Grand potential of free fermions on the square–octagon lattice with two types of bond at T = 1/2

The infinite square–octagon lattice has sites A, B, C and D in each cell (r₁,r₂). With a bare letter meaning cell 0, the bonds of type 1 are the translates of A–B, A–C, A–D(0,−1), B–D and C–D; those of type 2 are the translates of B–C(−1,0). Spinless fermions hop with the one-particle matrix h, whose elements are −2 on type 1 and −1 on type 2, at zero chemical potential. With Boltzmann's constant 1, bound W = −T ln 2 − Ω, where Ω is the grand potential per site.

Bounds are rounded outwards (lower ones down, upper ones up), and the gaps between them come from the printed numbers.

Over h's eigenvalues ε, Ω = ⟨ε⟩/2 − T⟨ln 2cosh(ε/2T)⟩. So W is the mean of g(x) = (1/2) ln cosh(√x) over the spectrum of x = h². As a sum of T ln(1 + x/ν²) over Matsubara frequencies ν, g has derivatives of alternating sign. The largest absolute row sum of h is 6, so x ≤ 36.

Summing the squares in a row of hᵏ gives the diagonal of h²ᵏ.
At A and D, h²: 3×2² = 12; h⁴: 12² + 8² + 2×4² + 2×2² = 248; h⁶: 2×42² + 40² + 2×16² + 6×4² = 5736; h⁸: 248² + 200² + 2×116² + 2×58² + 3×32² + 4×16² + 4×8² = 139496.
At B and C, h²: 2×2² + 1² = 9; h⁴: 9² + 8² + 2×4² + 2×2² = 185; h⁶: 2×42² + 17² + 6×8² + 2×4² = 4233; h⁸: 185² + 176² + 2×116² + 2×58² + 2×32² + 4×16² + 5×8² = 102233.

For k = 0, 1, …, the moments mₖ = ⟨xᵏ⟩ begin 1, 21/2, 433/2, 9969/2, 241729/2, 6072401/2, 156641761/2, 4125259761/2. The means of (36 − x)xᵏ begin 51/2, 323/2, 5619/2, 117155/2, 2629843/2, 61964675/2.

A Gauss, Radau or Lobatto rule replaces the spectrum by a few weighted nodes with the same moments up to order K, fixing none, one or both ends of x's range as nodes. The others are the roots of a polynomial that is orthogonal under the weight which vanishes at those ends. The rule integrates a Hermite interpolant of g, whose remainder has one sign, so rules with a node at 0 give lower bounds and the others upper bounds.
K = 1: Lobatto gives (17/24) g(0) + (7/24) g(36), so W ≥ 0.773.
   Gauss gives g(21/2), so W ≤ 1.275.
K = 2: Radau gives (425/866) g(0) + (441/866) g(433/21), so W ≥ 0.979.
   Radau gives (153/178) g(19/3) + (25/178) g(36) ≈ 0.7865 + 0.3727, so W ≤ 1.160.
K = 3: Lobatto gives 0.4505 g(0) + 0.4990 g(5619/323) + 0.05053 g(36) ≈ 0 + 0.8678 + 0.1341, so W ≥ 1.001.
   Gauss, from the roots of 85x² − 2169x + 4372, gives 0.6070 g(2.206) + 0.3930 g(23.31) ≈ 0.2556 + 0.8125, so W ≤ 1.069.
K = 4: Radau, from the roots of 5465x² − 189933x + 1321924, gives 0.3864 g(0) + 0.3173 g(9.626) + 0.2963 g(25.13) ≈ 0 + 0.3826 + 0.6400, so W ≥ 1.022.
   Radau, from the roots of 5695x² − 129999x + 195872, gives 0.5633 g(1.622) + 0.4147 g(21.20) + 0.02204 g(36) ≈ 0.1847 + 0.8110 + 0.0585, so W ≤ 1.055.
K = 5: Lobatto, from the roots of 48968x² − 1493323x + 8217139, gives 0.35813 g(0) + 0.285266 g(7.20471) + 0.34567 g(23.291) + 0.010938 g(36) ≈ 0 + 0.2846 + 0.7143 + 0.0290, so W ≥ 1.027.
   Gauss, from the roots of 31925x³ − 1383920x² + 14723959x − 14113052, gives 0.50677 g(1.0619) + 0.2887 g(15.60) + 0.2045 g(26.69) ≈ 0.1158 + 0.4701 + 0.4574, so W ≤ 1.044.
K = 6: Radau, from the roots of 3528263x³ − 173791026x² + 2351672935x − 6601672828, gives 0.2951 g(0) + 0.26008 g(3.7842) + 0.28539 g(17.994) + 0.15942 g(27.479) ≈ 0 + 0.16546 + 0.50642 + 0.36259, so W ≥ 1.0344.
   Radau, from the roots of 6621311x³ − 265306626x² + 2557951639x − 2180002708, gives 0.49151 g(0.94215) + 0.25060 g(13.796) + 0.25346 g(25.331) + 0.0044284 g(36) ≈ 0.1012 + 0.3786 + 0.5500 + 0.0118, so W ≤ 1.0416.

Gaps are relative to the last row's midpoint, W ≈ 1.04, and some odd K are skipped.
K | W ≥ | W ≤ | gap/W
6 | 1.0344 | 1.0416 | 0.69%
7 | 1.0359 | 1.0397 | 0.37%
8 | 1.0373 | 1.0392 | 0.18%
10 | 1.03786 | 1.03836 | 0.048%
12 | 1.03803 | 1.03817 | 0.013%
14 | 1.038086 | 1.038124 | 0.0037%
16 | 1.038097 | 1.038109 | 0.0012%
18 | 1.0380994 | 1.0381026 | 0.00031%
20 | 1.03810042 | 1.03810129 | 8.4×10⁻⁵%
These rules and 20 exact moments took 0.2 s. The high-temperature series begins 21/8 − 433/48 + 3323/60 − 4109393/10080 ≈ −358.7, with growing terms. At K = 8, knowing only x ≤ 72 gives W ≤ 1.0395, and having no ceiling W ≤ 1.0397, which multiply the gap by 1.2 and 1.3.

The derivatives of ½√x tanh(√x/2T) and of √x alternate too. At K = 20, the first gives the energy −1.281019 ≤ ⟨H − μN⟩ ≤ −1.281008 per site, hence for the entropy s = (⟨H − μN⟩ − Ω)/T, 0.207310 ≤ s ≤ 0.207334. The second gives −1.3342 ≤ Ω ≤ −1.3247 at T = 0.